Weighted cluster bounds for the ionic t–V model on a chain with pentagons and three sites per cell at n = 1/2

Spinless fermions move on an infinite one-dimensional lattice with sites A, B and C in each cell. Each cell's bonds, with the far end's cell offset in brackets, are of three types:
  α: A–B
  β: B–C, C–B(1)
  γ: A–A(1)
Coordination numbers are 3 for A and B, and 2 for C.

  H = Σ_bonds [−t T_ij + V q_i q_j] + Σ_sites ε q_i,

with T_ij = c†_i c_j + h.c. and q_i = n_i − ½. Here t = 1 and V = 2; ε = −1 on A; ε = 1 on B and C. There are n = 1/2 fermions per site, or 3/2 per cell, and e is the ground-state energy per site. How well do clusters of 2 to 14 sites bound e from below?

Bounds are rounded outwards (lower ones down, upper ones up), and levels are rounded down unless marked “about”. Unless stated otherwise, gaps and percentages come from the printed numbers.

Single bonds. Sharing each site's terms equally among its bonds writes H − μ Σ q_i, with μ = 1, as a sum of two-site operators h.
  α, 1 per cell (1 = A, 2 = B): h = −T_12 + 2 q_1 q_2 − (2/3) q_1. With N = 0 to 2 fermions the lowest levels are 5/6, −0.5 − (1/3)√10 ≥ −1.5541 and 1/6.
  β, 2 per cell (1 = B, 2 = C): h = −T_12 + 2 q_1 q_2. The levels are 0.5, −1.5 and 0.5.
  γ, 1 per cell (1 = A, 2 = A): h = −T_12 + 2 q_1 q_2 − (2/3)(q_1 + q_2). The levels are 7/6, −1.5 and −1/6.
A cell has ⟨Σ q_i⟩ = 0, so e ≥ [−1.5541 + 2 × (−1.5) − 1.5]/3 ≥ −2.0181.

Upper bounds come from trial states. Uncorrelated sites, filled at random so as to minimize just the on-site terms, have energy −1/6. A Hartree–Fock state in a doubled cell (densities that differ by up to 0.35 on equivalent sites) gives e ≤ −0.9555. Matrix-product states of bond dimension 16, 40 and 100 give e ≤ −0.9875, −0.9892 and −0.9894. A gap is the distance from a lower bound to −0.9894, relative to the energy −1/6 + 0.9894 ≈ 0.8227 gained over the uncorrelated sites.

Anderson's clusters. Averaging a ground state over the lattice's symmetries keeps its energy and gives equivalent terms equal means. So if a cluster operator h has the same total coefficient, for each type of term, as one cell of H − μ Σ q_i, then 3e = ⟨h⟩, which is at least the lowest level λ of h over all sectors of particle number. Each bound has its own best μ, and a cluster's means refer to a mixture of the lowest states of h with the right density. Several clusters (I, II, …) may share h, and then their λ add. In equal sharing, each of them counts once for every symmetric copy that it has per cell. The table gives the lower bound on e when each total is shared equally, and when the shares are optimized. Sites are named by position, so B1 is site B of cell 1.
row | sites | shape | bonds | largest sector | equal weights | optimized | gap | seconds
(a) | A0 B0 C0; A0 B0 A1 | path; path | 1α 1β; 1α 1γ | 3 | −1.6602 | −1.5510 | 68% | 0.1
(b) | A0 B0 C0 A1 | path | 1α 1β 1γ | 6 | −1.5487 | −1.5487 | 68% | <0.1
(c) | A0 B0 C0 A1 B1 | 5-ring | 2α 2β 1γ | 10 | −1.2244 | −1.2244 | 29% | <0.1
(d) | A0 C0 A1 B1 C1 | tree | 1α 2β 1γ | 10 | −1.2368 | −1.2365 | 30% | <0.1
(e) | A0 B0 C0 A1 B1 C1 | 5-ring, one dangling site | 2α 3β 1γ | 20 | −1.2640 | −1.2062 | 26% | 0.2
(f) | A0 C0 A1 B1 C1 A2 | tree | 1α 2β 2γ | 20 | −1.2146 | −1.1271 | 17% | <0.1
(g) | C0 A1 B1 C1 A2 B2 C2 | 5-ring, two dangling sites | 2α 4β 1γ | 35 | −1.1907 | −1.1718 | 22% | 0.1
(h) | A0 B0 C0 A1 B1 C1 A2 B2 | two 5-rings | 3α 4β 2γ | 70 | −1.1257 | −1.0619 | 8.8% | 0.2
(i) | A0 C0 A1 B1 C1 A2 B2 C2 | 5-ring, three dangling sites | 2α 4β 2γ | 70 | −1.1402 | −1.0685 | 9.6% | 0.3
(j) | A0 B0 C0 A1 B1 C1 A2 B2 C2 | two 5-rings, one dangling site | 3α 5β 2γ | 126 | −1.1109 | −1.0517 | 7.6% | 0.4
(k) | A0 C0 A1 B1 C1 A2 B2 C2 A3 | 5-ring, four dangling sites | 2α 4β 3γ | 126 | −1.0915 | −1.0525 | 7.7% | 0.3
(l) | C0 A1 B1 C1 A2 B2 C2 A3 B3 C3 | two 5-rings, two dangling sites | 3α 6β 2γ | 252 | −1.0998 | −1.0458 | 6.9% | 0.6
(m) | A0 B0 C0 A1 B1 C1 A2 B2 C2 A3 B3 C3 | three 5-rings, one dangling site | 4α 7β 3γ | 924 | −1.0821 | −1.0293 | 4.8% | 3
(n) | A0 C0 A1 B1 C1 A2 B2 C2 A3 B3 C3 A4 | two 5-rings, four dangling sites | 3α 6β 4γ | 924 | −1.0963 | −1.0278 | 4.7% | 2
(o) | A0 B0 C0 A1 B1 C1 A2 B2 C2 A3 B3 C3 A4 B4 | four 5-rings | 5α 8β 4γ | 3432 | −1.0692 | −1.0149 | 3.1% | 6
(p) | A0 C0 A1 B1 C1 A2 B2 C2 A3 B3 C3 A4 B4 C4 | three 5-rings, three dangling sites | 4α 8β 4γ | 3432 | −1.0737 | −1.0171 | 3.4% | 17
With equal weights (e), (l) and (n) each lose to some smaller cluster. Optimized, (h) with 8 sites beats every equal-weight row. At equal size, optimized (f) beats (e) and (n) beats (m) despite having fewer bonds.

Number the sites as listed, from 1. Row (a) has bonds α 12, β 23 in I and α 12, γ 13 in II. Its optimized weights, at μ = 0.33, round to
  h on I = −0.69 T_12 − 2 T_23 + 1.33 q_1 q_2 + 4 q_2 q_3 − 0.03 q_1 + 0.65 q_2 + 0.67 q_3.
  h on II = −0.31 T_12 − T_13 + 0.67 q_1 q_2 + 2 q_1 q_3 − 0.66 q_1 − 0.64 q_3 + 0.02 q_2.
With 0, 1, 2, … fermions the lowest levels are about 0.69, −3.105, −3.104, 1.98 on I; 1.31, −1.548, −1.549, 0.03 on II. The proved minima give e ≥ [−3.1054 − 1.5486]/3 ≥ −1.5514. A separate certificate, not shown, has less rounded coefficients, and its own minima over all particle numbers give −1.5510.

Row (e) has bonds α 12 45, β 23 35 56, γ 14. Its optimized weights, at μ = 0.99, round to
  h = −0.28 T_12 − 0.72 T_45 − 0.02 T_23 − 1.08 T_35 − 0.9 T_56 − T_14 + 0.74 q_1 q_2 + 1.26 q_4 q_5 + 0.18 q_2 q_3 + 1.7 q_3 q_5 + 2.12 q_5 q_6 + 2 q_1 q_4 − 0.99 q_1 − q_4 + 0.04 q_2 − 0.03 q_5 + 0.18 q_3 − 0.17 q_6.
The levels are about 2.98, −0.98, −3.615, −3.619, −3.620, −2.49, 1.01. The proved minimum gives e ≥ −3.6201/3 = −1.2067. A separate certificate with less rounded coefficients gives −1.2062.

Row (f) has bonds α 34, β 24 45, γ 13 36. Its optimized weights, at μ = 0.78, round to
  h = −T_34 − 2(T_24 + T_45)/2 − (T_13 + T_36)/2 + 2 q_3 q_4 + 4(q_2 q_4 + q_4 q_5)/2 + 2(q_1 q_3 + q_3 q_6)/2 − 0.61(q_1 + q_6)/2 − 1.17 q_3 + 0.22 q_4 + 0.22(q_2 + q_5)/2.
The levels are about 2.67, −1.67, −3.23, −3.381, −3.382, −2.85, 1.33. The proved minimum gives e ≥ −3.3816/3 = −1.1272. A separate certificate with less rounded coefficients gives −1.1271.

Row (k) has bonds α 34 67, β 24 45 57 78, γ 13 36 69. In its certificate, at μ = 0.5, h is the sum over rows of the coefficient times the average of the operators.
operators | equal share | mean at equal shares (uncertified) | optimized coefficient, rounded
T_ij on β bonds, total −2:
  T_24, T_78 | 1/2 | 0.68 | −0.66
  T_45, T_57 | 1/2 | 0.47 | −1.34
T_ij on γ bonds, total −1:
  T_13, T_69 | 2/3 | 0.71 | −0.49
  T_36 | 1/3 | 0.35 | −0.51
q_i q_j on β bonds, total 4:
  q_2 q_4, q_7 q_8 | 1/2 | −0.17 | 1.38
  q_4 q_5, q_5 q_7 | 1/2 | −0.12 | 2.62
q_i q_j on γ bonds, total 2:
  q_1 q_3, q_6 q_9 | 2/3 | −0.15 | 1.03
  q_3 q_6 | 1/3 | −0.07 | 0.97
q_i on A, total −1.5:
  q_1, q_9 | 1/2 | 0.18 | −0.4
  q_3, q_6 | 1/2 | −0.02 | −1.1
q_i on C, total 0.5:
  q_2, q_8 | 2/3 | −0.15 | 0.04
  q_5 | 1/3 | −0.13 | 0.46
The terms that leave no choice add −(T_34 + T_67)/2 + 2(q_3 q_4 + q_6 q_7)/2 + 0.5(q_4 + q_7)/2.
The levels are about 2.25, −0.38, −1.97, −2.85, −3.156, −3.158, −3.120, −2.81, −1.03, 1.75. The proved minimum gives e ≥ −3.1582/3 ≥ −1.0528. A separate certificate with less rounded coefficients gives −1.0525. Equal weights let ⟨T_13⟩ exceed ⟨T_36⟩ by 0.36, and the optimum brings both to about 0.55.

Reweighting (k) gains 0.0390, or 38% of its gap at equal weights. By the unrounded bounds of separate runs, reweighting only T_ij gives 34% of that gain, only q_i q_j gives 29% and only q_i gives 18%. Reweighting all but T_ij gives 88%, all but q_i q_j gives 96% and all but q_i gives 41%.

The gap 0.0631 of (k) splits among the terms of H by the difference of their uncertified means:
term | coefficient per site | mean in the bound | in the best trial state | part of the gap
T_ij on α bonds | −1/3 | 0.3693 | 0.4482 | −0.0263
T_ij on β bonds | −2/3 | 0.5820 | 0.5378 | 0.0295
T_ij on γ bonds | −1/3 | 0.5491 | 0.4628 | 0.0288
q_i q_j on α bonds | 2/3 | −0.0770 | −0.0786 | −0.0011
q_i q_j on β bonds | 4/3 | −0.1302 | −0.1175 | 0.0169
q_i q_j on γ bonds | 2/3 | −0.1046 | −0.0843 | 0.0135
q_i on A | −1/3 | 0.0955 | 0.0930 | 0.0008
q_i on B | 1/3 | −0.0011 | 0.0755 | 0.0255
q_i on C | 1/3 | −0.0945 | −0.1684 | −0.0246
These approximate parts add up to 0.0630.

Result: −1.0149 ≤ e ≤ −0.9894, a gap of 3.1%. The lower bound comes from row (o), by a separate certificate that is not shown. The best mean-field energy found, −0.9555, is too high by 0.0339 to 0.0594.